A massless particle in a harmonic trap with a soft Coulomb centre: local-energy bounds for a nonlocal operator

In the continuum in three dimensions (ħ = c = 1), H = |p| + V(r), where |p| = √(−∇²) and V = r²/2 + 2/√(1 + r²). Bound the lowest level E for ℓ = 0, ℓ = 1 and ℓ = 3. Gaps are relative to the kinetic energy.

Bounds are rounded outwards (lower ones down, upper ones up). Gaps come from the printed numbers.

Dividing out r^ℓ turns each sector into the radial problem in D = 3 + 2ℓ dimensions. The kernel of |p| is negative off the diagonal, so Barta's inequality survives: E ≥ inf L, with L = V + (|p|ψ)/ψ, for any positive ψ. Take ψ = z^h Q(z), with z = a²/(a² + r²), h = (D + 1)/2 and a polynomial Q. Since z^h is the Poisson kernel, |p| acts on it by a derivative in a, and further derivatives give |p|z^(h+j) = z^h Tⱼ(z)/a, with T₀ = 2hz − 1 and Tⱼ₊₁ = Tⱼ + [Tⱼ/2 − (1 − z)(hTⱼ + zTⱼ′)]/(h + j). For each number of terms, a is chosen anew and linear programs choose Q, which is rounded to integers, and interval arithmetic proves each infimum. The tables show L at a few radii, the Ritz upper bound from the same functions, and the gap between the two bounds.

For ℓ = 0, D = 3, and the recursion starts with T₀ = −1 + 4z, T₁ = −1/4 − 2z + 6z², T₂ = −1/8 − z/2 − 3z² + 8z³ and T₃ = −5/64 − z/4 − 3z²/4 − 4z³ + 10z⁴.
- a = 2 and Q = 1 give L = V + (−1 + 4z)/2 ≥ 2.96, tightest at r ≈ 1.3. This ψ has ⟨|p|⟩ = 3/4 and ⟨V⟩ ≈ 3.1356.
- a = 1.5 and Q = 8 − 5z give L = V + (−9 + 56z − 40z²)/(2Q) ≥ 3.02, tightest at r ≈ 1.3.
- a = 4 and Q = 14 − 46z + 39z² give L = V + (−59 + 1028z − 3144z² + 2496z³)/(32Q) ≥ 3.11, tightest at r ≈ 1.2 and 3.0.
- a = 2.5 and Q = 27 − 180z + 388z² − 207z³ give L = V + (−917 + 20848z − 133680z² + 251648z³ − 132480z⁴)/(160Q) ≥ 3.208, tightest at r ≈ 0 and 1.4.
- a = 2.5 and Q = 1 + 5628z − 41303z² + 109260z³ − 101647z⁴ + 30806z⁵ give L ≥ 3.2239, tightest at r ≈ 0.74 and 1.6.
terms | L(0.25) | L(0.8) | L(1.5) | L(3) | L(8) | lower | upper | gap | lower bound's time
1 | 3.44 | 3.11 | 3.01 | 5.25 | 31.87 | 2.96 | 3.886 | 87% | 9 ms
2 | 3.19 | 3.14 | 3.05 | 5.18 | 31.79 | 3.02 | 3.382 | 34% | 0.1 s
3 | 3.39 | 3.18 | 3.16 | 3.11 | 32.45 | 3.11 | 3.421 | 29% | 0.2 s
4 | 3.215 | 3.227 | 3.209 | 3.264 | 32.27 | 3.208 | 3.2358 | 2.6% | 0.2 s
6 | 3.2370 | 3.2242 | 3.2241 | 3.2329 | 31.41 | 3.2239 | 3.22804 | 0.39% | 0.4 s
With up to eight terms Ritz reaches 3.22783, which leaves a gap of 0.37% of the kinetic energy, itself about 1.06.

For ℓ = 1, D = 5, and the recursion starts with T₀ = −1 + 6z, T₁ = −1/6 − 2z + 8z², T₂ = −1/16 − 3z/8 − 3z² + 10z³ and T₃ = −1/32 − 3z/20 − 3z²/5 − 4z³ + 12z⁴.
- a = 2 and Q = 1 give L = V + (−1 + 6z)/2 ≥ 3.65, tightest at r ≈ 1.5. This ψ has ⟨|p|⟩ = 5/4 and ⟨V⟩ ≈ 3.0502.
- a = 1.5 and Q = 7 − 5z give L = V + (−37 + 312z − 240z²)/(9Q) ≥ 3.68, tightest at r ≈ 1.6.
- a = 3 and Q = 3 − 15z + 20z² give L = V + (−7 + 162z − 720z² + 800z³)/(12Q) ≥ 3.797, tightest at r ≈ 1.6.
- a = 2.5 and Q = 11 − 78z + 174z² − 95z³ give L = V + (−189 + 5472z − 34848z² + 67840z³ − 36480z⁴)/(80Q) ≥ 3.864, tightest at r ≈ 1.6.
- a = 2.5 and Q = 1 + 8475z − 63566z² + 168783z³ − 164070z⁴ + 53360z⁵ give L ≥ 3.8886, tightest at r ≈ 0.91 and 1.7.
terms | L(0.3) | L(0.8) | L(1.5) | L(4) | L(8) | lower | upper | gap | lower bound's time
1 | 4.39 | 3.97 | 3.65 | 8.59 | 31.92 | 3.65 | 4.301 | 41% | 10 ms
2 | 4.04 | 4.04 | 3.69 | 8.45 | 31.81 | 3.68 | 4.038 | 23% | 90 ms
3 | 4.368 | 4.055 | 3.800 | 6.459 | 32.45 | 3.797 | 3.9108 | 7.2% | 0.2 s
4 | 3.887 | 3.917 | 3.866 | 6.294 | 32.41 | 3.864 | 3.8999 | 2.3% | 0.3 s
6 | 3.9438 | 3.8900 | 3.8900 | 6.719 | 31.98 | 3.8886 | 3.89323 | 0.29% | 0.5 s
With up to eight terms Ritz reaches 3.89300, which leaves a gap of 0.28% of the kinetic energy, itself about 1.57.

For ℓ = 3, D = 9, and the recursion starts with T₀ = −1 + 10z, T₁ = −1/10 − 2z + 12z², T₂ = −1/40 − z/4 − 3z² + 14z³ and T₃ = −1/112 − z/14 − 3z²/7 − 4z³ + 16z⁴.
- a = 2 and Q = 1 give L = V + (−1 + 10z)/2 ≥ 4.85, tightest at r ≈ 1.8. This ψ has ⟨|p|⟩ = 9/4 and ⟨V⟩ ≈ 2.9851.
- a = 3 and Q = 2 − 10z + 13z² give L = V + (−53 + 1470z − 6360z² + 7280z³)/(120Q) ≥ 4.995, tightest at r ≈ 1.8.
- a = 3 and Q = 10 − 48z + 73z² − 31z³ give L = V + (−3779 + 100780z − 437760z² + 641760z³ − 277760z⁴)/(1680Q) ≥ 5.024, tightest at r ≈ 1.6.
- a = 2.5 and Q = 42 + 136z − 2821z² + 9486z³ − 10794z⁴ + 4069z⁵ give L ≥ 5.062, tightest at r ≈ 2.0 and 3.1.
- With two terms the search removed under 15% of the error, so no bound is listed.
terms | L(0.3) | L(1) | L(2) | L(4) | L(10) | lower | upper | gap | lower bound's time
1 | 6.35 | 5.41 | 4.89 | 8.99 | 49.89 | 4.85 | 5.236 | 16% | 8 ms
3 | 5.804 | 5.279 | 5.010 | 7.660 | 50.39 | 4.995 | 5.0836 | 3.6% | 0.2 s
4 | 5.403 | 5.120 | 5.046 | 9.332 | 50.37 | 5.024 | 5.0770 | 2.2% | 0.3 s
6 | 5.633 | 5.0749 | 5.0621 | 7.824 | 50.22 | 5.062 | 5.06824 | 0.25% | 0.6 s
With up to eight terms Ritz reaches 5.06809, which leaves a gap of 0.25% of the kinetic energy, itself about 2.45.

The step from ℓ = 0 to ℓ = 1 is between 0.6607 and 0.6691.